Local energies for Rydberg atoms with blockade on a graph of six sites and six bonds

The bonds ⟨ij⟩ are 1–2, 2–3, 2–4, 4–5, 4–6, 5–6. Each atom is 0 or 1 (excited, at energy δ), and bonded atoms are never both excited. Each allowed flip has amplitude −g. Enclose the lowest eigenvalue E₀ for
  (a) g = 2 on sites 5, 6 and 1 elsewhere; δ = −1 on site 4, −3 on sites 5, 6 and 2 elsewhere
  (b) g = 1; δ = −2
  (c) g = 1; δ = 2

Bounds are rounded outwards (lower ones down, upper ones up). Percentages come from the rounded numbers as printed.

(a) No off-diagonal element is positive, so by Perron–Frobenius some ground state is nonnegative and has every symmetry. Up to the site permutations (1 3) and (5 6), the amplitudes (with their weights) are ψ₁ on 000000 (1), ψ₂ on 100000 (2), ψ₃ on 010000 (1), ψ₄ on 000100 (1), ψ₅ on 000010 (2), ψ₆ on 101000 (1), ψ₇ on 100100 (2), ψ₈ on 100010 (4), ψ₉ on 010010 (2), ψ₁₀ on 101100 (1), ψ₁₁ on 101010 (2). The weight w counts the configurations that share an amplitude. H is symmetric for the squared norm Σ wψ², and ⟨H⟩ = Σ wψ(Hψ)/Σ wψ². On the amplitudes, H acts as
  (Hψ)₁ = −2ψ₂ − ψ₃ − ψ₄ − 4ψ₅
  (Hψ)₂ = −ψ₁ + 2ψ₂ − ψ₆ − ψ₇ − 4ψ₈
  (Hψ)₃ = −ψ₁ + 2ψ₃ − 4ψ₉
  (Hψ)₄ = −ψ₁ − ψ₄ − 2ψ₇
  (Hψ)₅ = −2ψ₁ − 3ψ₅ − 2ψ₈ − ψ₉
  (Hψ)₆ = −2ψ₂ + 4ψ₆ − ψ₁₀ − 4ψ₁₁
  (Hψ)₇ = −ψ₂ − ψ₄ + ψ₇ − ψ₁₀
  (Hψ)₈ = −2ψ₂ − ψ₅ − ψ₈ − ψ₁₁
  (Hψ)₉ = −2ψ₃ − ψ₅ − ψ₉
  (Hψ)₁₀ = −ψ₆ − 2ψ₇ + 3ψ₁₀
  (Hψ)₁₁ = −2ψ₆ − 2ψ₈ + ψ₁₁
The row sums are −8, −5, −3, −4, −8, −3, −2, −5, −4, 0, −3, so E₀ ≥ −8 (Gershgorin).

For any positive ψ, the lowest level is a weighted average of the entry-by-entry ratios Hψ/ψ, as the overlap of ψ with that nonnegative ground state shows. So the least ratio is a lower bound (Barta), while ⟨H⟩ is an upper bound. ψ = (5, 2, 2, 2, 5, 1, 1, 2, 2, 1, 1) gives Hψ = (−28, −11, −9, −9, −31, −5, −4, −12, −11, 0, −5), with ratios −5.6, −5.5, −4.5, −4.5, −6.2, −5, −4, −6, −5.5, 0, −5. The least gives E₀ ≥ −31/5 = −6.2, and ⟨H⟩ = (−140 − 44 − 18 − 18 − 310 − 5 − 8 − 96 − 44 − 10)/(25 + 8 + 4 + 4 + 50 + 1 + 2 + 16 + 8 + 1 + 2) = −63/11 ≤ −5.7272.

ψ = (11, 5, 4, 3, 12, 2, 2, 5, 4, 1, 2) gives Hψ = (−65, −25, −19, −18, −72, −11, −7, −29, −24, −3, −12), with ratios of about −5.91, −5, −4.75, −6, −6, −5.5, −3.5, −5.8, −6, −3, −6. The least gives E₀ ≥ −6, and ⟨H⟩ = (−715 − 250 − 76 − 54 − 1728 − 22 − 28 − 580 − 192 − 3 − 48)/(121 + 50 + 16 + 9 + 288 + 4 + 8 + 100 + 32 + 1 + 8) = −528/91 ≤ −5.8021.

Hence −6 ≤ E₀ ≤ −5.8021, a gap of 7.1% of the trial energy's depth below the best unsymmetrized configuration (at −3). Numerically (uncertified) E₀ ≈ −5.8370, so the lower bound has 82% of the slack.

(b) Now
  (Hψ)₁ = −2ψ₂ − ψ₃ − ψ₄ − 2ψ₅
  (Hψ)₂ = −ψ₁ − 2ψ₂ − ψ₆ − ψ₇ − 2ψ₈
  (Hψ)₃ = −ψ₁ − 2ψ₃ − 2ψ₉
  (Hψ)₄ = −ψ₁ − 2ψ₄ − 2ψ₇
  (Hψ)₅ = −ψ₁ − 2ψ₅ − 2ψ₈ − ψ₉
  (Hψ)₆ = −2ψ₂ − 4ψ₆ − ψ₁₀ − 2ψ₁₁
  (Hψ)₇ = −ψ₂ − ψ₄ − 4ψ₇ − ψ₁₀
  (Hψ)₈ = −ψ₂ − ψ₅ − 4ψ₈ − ψ₁₁
  (Hψ)₉ = −ψ₃ − ψ₅ − 4ψ₉
  (Hψ)₁₀ = −ψ₆ − 2ψ₇ − 6ψ₁₀
  (Hψ)₁₁ = −ψ₆ − 2ψ₈ − 6ψ₁₁
The row sums are −6, −7, −5, −5, −6, −9, −7, −7, −6, −9, −9, so E₀ ≥ −9.

ψ = (1, 1, 1, 1, 1, 2, 1, 1, 1, 2, 2) gives Hψ = (−6, −8, −5, −5, −6, −16, −8, −8, −6, −16, −16), with ratios −6, −8, −5, −5, −6, −8, −8, −8, −6, −8, −8. The least gives E₀ ≥ −8, and ⟨H⟩ = (−6 − 16 − 5 − 5 − 12 − 32 − 16 − 32 − 12 − 32 − 64)/(1 + 2 + 1 + 1 + 2 + 4 + 2 + 4 + 2 + 4 + 8) = −232/31 ≤ −7.4838.

ψ = (3, 6, 2, 3, 3, 14, 6, 6, 2, 14, 14) gives Hψ = (−23, −47, −11, −21, −23, −110, −47, −47, −13, −110, −110), with ratios of about −7.67, −7.83, −5.5, −7, −7.67, −7.86, −7.83, −7.83, −6.5, −7.86, −7.86. The least gives E₀ ≥ −55/7 ≥ −7.8572, and ⟨H⟩ = (−69 − 564 − 22 − 63 − 138 − 1540 − 564 − 1128 − 52 − 1540 − 3080)/(9 + 72 + 4 + 9 + 18 + 196 + 72 + 144 + 8 + 196 + 392) = −219/28 ≤ −7.8214.

Hence −7.8572 ≤ E₀ ≤ −7.8214, a gap of 2.0% of the trial energy's depth below the best unsymmetrized configuration (at −6). Numerically E₀ ≈ −7.8339, so the lower bound has 65% of the slack.

(c) Now
  (Hψ)₁ = −2ψ₂ − ψ₃ − ψ₄ − 2ψ₅
  (Hψ)₂ = −ψ₁ + 2ψ₂ − ψ₆ − ψ₇ − 2ψ₈
  (Hψ)₃ = −ψ₁ + 2ψ₃ − 2ψ₉
  (Hψ)₄ = −ψ₁ + 2ψ₄ − 2ψ₇
  (Hψ)₅ = −ψ₁ + 2ψ₅ − 2ψ₈ − ψ₉
  (Hψ)₆ = −2ψ₂ + 4ψ₆ − ψ₁₀ − 2ψ₁₁
  (Hψ)₇ = −ψ₂ − ψ₄ + 4ψ₇ − ψ₁₀
  (Hψ)₈ = −ψ₂ − ψ₅ + 4ψ₈ − ψ₁₁
  (Hψ)₉ = −ψ₃ − ψ₅ + 4ψ₉
  (Hψ)₁₀ = −ψ₆ − 2ψ₇ + 6ψ₁₀
  (Hψ)₁₁ = −ψ₆ − 2ψ₈ + 6ψ₁₁
The row sums are −6, −3, −1, −1, −2, −1, 1, 1, 2, 3, 3, so E₀ ≥ −6.

ψ = (6, 3, 2, 2, 2, 2, 1, 1, 1, 1, 1) gives Hψ = (−14, −5, −4, −4, −5, −1, −2, −2, 0, 2, 2), with ratios of about −2.33, −1.67, −2, −2, −2.5, −0.5, −2, −2, 0, 2, 2. The least gives E₀ ≥ −5/2 = −2.5, and ⟨H⟩ = (−84 − 30 − 8 − 8 − 20 − 2 − 4 − 8 + 2 + 4)/(36 + 18 + 4 + 4 + 8 + 4 + 2 + 4 + 2 + 1 + 2) = −158/85 ≤ −1.8588.

ψ = (15, 6, 5, 5, 5, 3, 2, 2, 2, 1, 1) gives Hψ = (−32, −12, −9, −9, −11, −3, −4, −4, −2, −1, −1), with ratios of about −2.13, −2, −1.8, −1.8, −2.2, −1, −2, −2, −1, −1, −1. The least gives E₀ ≥ −11/5 = −2.2, and ⟨H⟩ = (−480 − 144 − 45 − 45 − 110 − 9 − 16 − 32 − 8 − 1 − 2)/(225 + 72 + 25 + 25 + 50 + 9 + 8 + 16 + 8 + 1 + 2) = −892/441 ≤ −2.0226.

Hence −2.2 ≤ E₀ ≤ −2.0226, a gap of 8.8% of the trial energy's depth below the best unsymmetrized configuration (at 0). Numerically E₀ ≈ −2.0367, so the lower bound has 92% of the slack.